How many bosons? The ground state of the Bose–Hubbard model on a triangle

The bonds ⟨ij⟩ are 1–2, 1–3, 2–3. Any number N of bosons have H = −Σ t(bᵢ†bⱼ + bⱼ†bᵢ) + Σ U nᵢ(nᵢ − 1)/2 − μN. Enclose the lowest eigenvalue E₀ for
  (a) t = 3; U = 3; μ = −4
  (b) t = 1; U = 4; μ = −1

Bounds are rounded outwards (lower ones down, upper ones up). Percentages come from the rounded numbers as printed.

(a) For positive ψ and no positive off-diagonal element, the least ratio Hψ/ψ is a lower bound (Barta). For one boson, the hopping maps (1, 1, 1) to (−6, −6, −6), so it gives each boson at least −6. The energy is thus at least −2N plus 3 times the number of pairs that share a site when the bosons are spread evenly. For N = 0, 1, 2, … that is 0, −2, −4, −6, −5, −4, −3, and this convex bound rises from there. Within each sector below, H is written without −μN, and E(N) is its lowest level.

Take N = 3. Use the symmetric wavefunction ψ of the N positions, labelled by the sites' occupations. A hop from a site with n bosons then carries a factor n. No off-diagonal element is positive, so by Perron–Frobenius some ground state is nonnegative and has every symmetry. Up to the site permutations (1 2 3) and (1 2), the amplitudes (with their weights) are ψ₁ on 300 (3), ψ₂ on 210 (18), ψ₃ on 111 (6). The weight w counts the configurations that share an amplitude, times N!/Π nᵢ!. H is symmetric for the squared norm Σ wψ², and ⟨H⟩ = Σ wψ(Hψ)/Σ wψ². On the amplitudes, H acts as
  (Hψ)₁ = 9ψ₁ − 18ψ₂
  (Hψ)₂ = −3ψ₁ − 6ψ₂ − 6ψ₃
  (Hψ)₃ = −18ψ₂
ψ = (21, 28, 33) gives Hψ = (−315, −429, −504), with ratios of about −15, −15.32, −15.27. The least gives E(3) ≥ −429/28 ≥ −15.3215, and ⟨H⟩ = (−19845 − 216216 − 99792)/(1323 + 14112 + 6534) ≤ −15.2875. With μ that is [−3.3215, −3.2875].

Take N = 4. The amplitudes (with their weights) are ψ₁ on 400 (3), ψ₂ on 310 (24), ψ₃ on 220 (18), ψ₄ on 211 (36). Now
  (Hψ)₁ = 18ψ₁ − 24ψ₂
  (Hψ)₂ = −3ψ₁ + 6ψ₂ − 9ψ₃ − 9ψ₄
  (Hψ)₃ = −12ψ₂ + 6ψ₃ − 12ψ₄
  (Hψ)₄ = −6ψ₂ − 6ψ₃ − 9ψ₄
ψ = (14, 20, 23, 27) gives Hψ = (−228, −372, −426, −501), with ratios of about −16.29, −18.6, −18.52, −18.56. The least gives E(4) ≥ −93/5 = −18.6, and ⟨H⟩ = (−9576 − 178560 − 176364 − 486972)/(588 + 9600 + 9522 + 26244) ≤ −18.5287. With μ that is [−2.6, −2.5287].

Take N = 2. The amplitudes (with their weights) are ψ₁ on 200 (3), ψ₂ on 110 (6). Now
  (Hψ)₁ = 3ψ₁ − 12ψ₂
  (Hψ)₂ = −6ψ₁ − 6ψ₂
ψ = (23, 27) gives Hψ = (−255, −300), with ratios of about −11.09, −11.11. The least gives E(2) ≥ −100/9 ≥ −11.1112, and ⟨H⟩ = (−17595 − 48600)/(1587 + 4374) ≤ −11.1046. With μ that is [−3.1112, −3.1046].

Take N = 5. The amplitudes (with their weights) are ψ₁ on 500 (3), ψ₂ on 410 (30), ψ₃ on 320 (60), ψ₄ on 311 (60), ψ₅ on 221 (90). Now
  (Hψ)₁ = 30ψ₁ − 30ψ₂
  (Hψ)₂ = −3ψ₁ + 15ψ₂ − 12ψ₃ − 12ψ₄
  (Hψ)₃ = −6ψ₂ + 3ψ₃ − 6ψ₄ − 9ψ₅
  (Hψ)₄ = −6ψ₂ − 6ψ₃ + 9ψ₄ − 18ψ₅
  (Hψ)₅ = −6ψ₃ − 12ψ₄ − 6ψ₅
ψ = (11, 18, 23, 27, 31) gives Hψ = (−210, −363, −480, −561, −648), with ratios of about −19.09, −20.17, −20.87, −20.78, −20.90. The least gives E(5) ≥ −648/31 ≥ −20.9033, and ⟨H⟩ = (−6930 − 196020 − 662400 − 908820 − 1807920)/(363 + 9720 + 31740 + 43740 + 86490) ≤ −20.8196. With μ that is [−0.9033, −0.8196].

Every untreated N is above −3.2875 by the first list. Comparing the intervals, the ground state has N = 3.

Hence −3.3215 ≤ E₀ ≤ −3.2875, a gap of 1.0% of the trial energy's depth below the vacuum (at 0). Numerically (uncertified) E₀ ≈ −3.2878, so the lower bound has over 99% of the slack.

(b) For one boson, the hopping maps (1, 1, 1) to (−2, −2, −2), so it gives each boson at least −2. The energy is thus at least −N plus 4 times the number of pairs that share a site when the bosons are spread evenly. For N = 0, 1, 2, … that is 0, −1, −2, −3, 0, 3, 6, and this convex bound rises from there.

Take N = 3. Up to the site permutations (1 2 3) and (1 2), the amplitudes (with their weights) are ψ₁ on 300 (3), ψ₂ on 210 (18), ψ₃ on 111 (6). Now
  (Hψ)₁ = 12ψ₁ − 6ψ₂
  (Hψ)₂ = −ψ₁ + ψ₂ − 2ψ₃
  (Hψ)₃ = −6ψ₂
ψ = (7, 17, 32) gives Hψ = (−18, −54, −102), with ratios of about −2.57, −3.18, −3.19. The least gives E(3) ≥ −51/16 = −3.1875, and ⟨H⟩ = (−378 − 16524 − 19584)/(147 + 5202 + 6144) = −4054/1277 ≤ −3.1746. With μ that is [−0.1875, −0.1746].

Take N = 2. The amplitudes (with their weights) are ψ₁ on 200 (3), ψ₂ on 110 (6). Now
  (Hψ)₁ = 4ψ₁ − 4ψ₂
  (Hψ)₂ = −2ψ₁ − 2ψ₂
ψ = (9, 16) gives Hψ = (−28, −50), with ratios of about −3.11, −3.125. The least gives E(2) ≥ −25/8 = −3.125, and ⟨H⟩ = (−756 − 4800)/(243 + 1536) = −1852/593 ≤ −3.1231. With μ that is [−1.125, −1.1231].

Every untreated N is above −1.1231 by the first list. Comparing the intervals, the ground state has N = 2.

Hence −1.125 ≤ E₀ ≤ −1.1231, a gap of 0.17% of the trial energy's depth below the vacuum (at 0). Numerically E₀ ≈ −1.12311, so the lower bound has over 99% of the slack.